Bounds on the magnetization of the t–J model on a chain with triangles, four-rings and four sites per cell at n = 1/2

Spin-½ electrons move on an infinite one-dimensional lattice with sites A, B, C and D in each cell, and the operators c are projected so that no site is doubly occupied. Each cell's bonds, with the far end's cell offset in brackets, are of five types:
  α: A–C, A–D
  β: B–C, B–D(1)
  γ: C–D
  δ: C–D(1)
  ζ: D–C(1)
Coordination numbers are 2 for A and B, and 5 for C and D.

  H = Σ_bonds [−t T_ij + J(S_i·S_j − (1/4) n_i n_j)],

with T_ij = Σ_σ (c†_iσ c_jσ + h.c.), n_i = n_i↑ + n_i↓ and S_i the spin at i. Here t = 1 and J = 0.3. There are n = 1/2 electrons per site, or 2 per cell. Let m be twice the total Sᶻ per site, and e(m) the lowest energy per site at that m. How large can m be in a ground state, with and without a field term −b m?

Bounds are rounded outwards (lower ones down, upper ones up), the lines' intercepts down and trial values Φ up. Percentages come from the printed numbers, and the percentage of saturation is rounded up.

Lower bounds come from Anderson's argument. In a symmetry-averaged state equivalent terms have equal means, so one cell of H − μ Σ n_i − 2bSᶻ has the same mean as any cluster operator h with the same total coefficient for each type of term. That mean is at least the lowest level of h over all particle numbers, or the sum of these if several clusters share h. The equivalent sites are C ~ D. The coefficients are optimized on the sites A0 B0 C0 D0 D1 (I) and B0 A1 C1 D1 C2 (II), and then on B0 C0 D0 A1 B1 C1 D1 C2 D2, there with T_ij and S_i·S_j allowed on further pairs, in 4 s a point. Sites are named by position, so B1 is site B of cell 1. Upper bounds are from matrix-product states of bond dimension up to 56. The gap between the two is given relative to the energy 0.878 that the lowest trial state gains over uncorrelated sites, filled at random. These have energy −0.033.

At m = 1/8, with sites numbered from 1 as listed, the coefficients on five sites, at μ = 0.02 and b = 0.35, round to
  h on I = −0.96 T_13 − 0.13 T_14 − 0.89 T_23 − 0.22 T_25 − 0.53 T_34 − T_35 + 0.44 S_1·S_3 − 0.11 S_1·S_4 + 0.49 S_2·S_3 − 0.4 S_2·S_5 + 0.16 S_3·S_4 + 0.3 S_3·S_5 − 0.43 n_1 n_3 + 0.14 n_1 n_4 + 0.01 n_2 n_5 − 0.18 n_3 n_4 − 0.075 n_3 n_5 + 0.1 n_1 − 0.14 n_2 + 0.43 n_3 − 0.12 n_4 − 0.24 n_5 − 0.37 Sᶻ_1 − 0.34 Sᶻ_2 − 0.43 Sᶻ_3 − 0.05 Sᶻ_4 − 0.25 Sᶻ_5.
  h on II = −0.06 T_23 − 0.85 T_24 − 0.89 T_14 − 0.47 T_34 − T_45 − 0.06 S_2·S_3 + 0.33 S_2·S_4 + 0.51 S_1·S_4 + 0.14 S_3·S_4 + 0.3 S_4·S_5 + 0.16 n_2 n_3 − 0.02 n_2 n_4 − 0.16 n_1 n_4 + 0.105 n_3 n_4 − 0.075 n_4 n_5 − 0.12 n_2 + 0.12 n_1 − 0.24 n_3 + 0.19 n_4 − 0.06 n_5 − 0.33 Sᶻ_2 − 0.36 Sᶻ_1 − 0.07 Sᶻ_3 − 0.33 Sᶻ_4 − 0.27 Sᶻ_5.
With 0, 1, 2, … electrons the lowest levels are about 0.00, −1.87, −2.427, −2.436, −2.435, −1.50 on I; 0.00, −1.75, −2.168, −2.172, −2.168, −0.98 on II. The proved minima give e ≥ [−2.4361 − 2.1717 + 0.02 × 2 + 0.35 × 0.5]/4 ≥ −1.099. A separate certificate, not shown, has less rounded coefficients, and its own minima over all particle numbers give −1.096.

At m = 3/8, the coefficients on five sites, at μ = −0.27 and b = 0.55, round to
  h on I = −0.88 T_13 − 0.12 T_14 − 0.9 T_23 − 0.3 T_25 − 0.45 T_34 − T_35 + 0.31 S_1·S_3 − 0.12 S_1·S_4 + 0.19 S_2·S_3 − 0.26 S_2·S_5 + 0.19 S_3·S_4 + 0.3 S_3·S_5 − 0.31 n_1 n_3 + 0.09 n_1 n_4 − 0.13 n_2 n_3 + 0.04 n_2 n_5 − 0.085 n_3 n_4 − 0.075 n_3 n_5 + 0.18 n_1 + 0.02 n_2 + 0.24 n_3 − 0.05 n_4 − 0.12 n_5 − 0.48 Sᶻ_1 − 0.49 Sᶻ_2 − 0.47 Sᶻ_3 − 0.16 Sᶻ_4 − 0.34 Sᶻ_5.
  h on II = −0.04 T_23 − 0.96 T_24 − 0.8 T_14 − 0.55 T_34 − T_45 + 0.2 S_2·S_3 + 0.21 S_2·S_4 + 0.67 S_1·S_4 + 0.11 S_3·S_4 + 0.3 S_4·S_5 + 0.18 n_2 n_3 − 0.11 n_2 n_4 − 0.06 n_1 n_4 + 0.01 n_3 n_4 − 0.075 n_4 n_5 + 0.09 n_2 + 0.25 n_1 − 0.06 n_3 + 0.35 n_4 + 0.18 n_5 − 0.62 Sᶻ_2 − 0.61 Sᶻ_1 − 0.35 Sᶻ_3 − 0.53 Sᶻ_4 − 0.35 Sᶻ_5.
The levels are about 0.00, −1.91, −2.277, −2.273, −2.267, −1.20 on I; 0.00, −1.72, −1.878, −1.879, −1.878, −0.45 on II. The proved minima give e ≥ [−2.2772 − 1.8791 − 0.27 × 2 + 0.55 × 1.5]/4 ≥ −0.968. A separate certificate with less rounded coefficients gives −0.967.

The table's other lower bounds, including all those on 9 sites, come from separate certificates that are not shown. Unless stated otherwise, what follows uses the better lower bound in each row. Full polarization is m = 1/2. Each certificate holds at every m, as a line of slope b below e(m).
m | lower bound, 5 sites | lower bound, 9 sites | upper bound | gap | the better bound's line
0 | −1.113 | −0.973 | −0.911 | 7.1% | −0.973
1/8 | −1.096 | −0.964 | −0.901 | 7.2% | −0.983 + 0.148m
1/6 | −1.079 | −0.957 | −0.898 | 6.7% | −0.99 + 0.198m
1/4 | −1.035 | −0.938 | −0.887 | 5.8% | −1.007 + 0.275m
1/3 | −0.990 | −0.905 | −0.865 | 4.6% | −1.081 + 0.526m
3/8 | −0.967 | −0.883 | −0.849 | 3.9% | −1.084 + 0.535m
1/2 | −0.898 | −0.814 | −0.791 | 2.6% | –
At full polarization any large enough b will do, so no line is listed.

Without a field, no line may lie above a trial energy at the ground state's m. Here the state with m = 0 reaches −0.911, so m ≤ (−0.911 + 1.081)/0.526 ≤ 0.33. That is 66% of saturation at most. By convexity and spin reversal e(0) is the minimum, so full polarization costs at least −0.814 + 0.911 = 0.097 and at most −0.791 + 0.973 = 0.182 per site. To beat the state with m = 1/3, saturation needs b ≥ (−0.814 + 0.865)/(1/6) ≥ 0.306.

In a field, m minimizes e − bm. A line a + sm and a trial value Φ of e − bm then require a + (s − b)m ≤ Φ.
  At b = 0.1 the state with m = 1/6 reaches −0.914, so m ≤ (−0.914 + 1.084)/(0.535 − 0.1) ≤ 0.40.
  At b = 0.22 the state with m = 1/4 reaches −0.942, so m ≤ (−0.942 + 1.084)/(0.535 − 0.22) ≤ 0.46.
  At b = 0.42 the state with m = 3/8 reaches −1.006, so m ≥ (−1.006 + 0.983)/(0.148 − 0.42) ≥ 0.08.
  At b = 0.32 the table's lines give no useful limit on m.

Convexity also brackets the field that holds a given m between chords (lower limits under 0.01 are left out):
  m = 1/8: b ≤ (−0.849 + 0.964)/0.25 ≤ 0.46
  m = 1/6: b ≤ (−0.791 + 0.957)/(1/3) ≤ 0.50
  m = 1/4: b ≤ (−0.791 + 0.938)/0.25 ≤ 0.59
  m = 1/3: b ≥ (−0.905 + 0.911)/(1/3) ≥ 0.01 and b ≤ (−0.791 + 0.905)/(1/6) ≤ 0.69
  m = 3/8: b ≥ (−0.883 + 0.911)/0.375 ≥ 0.07 and b ≤ (−0.791 + 0.883)/0.125 ≤ 0.74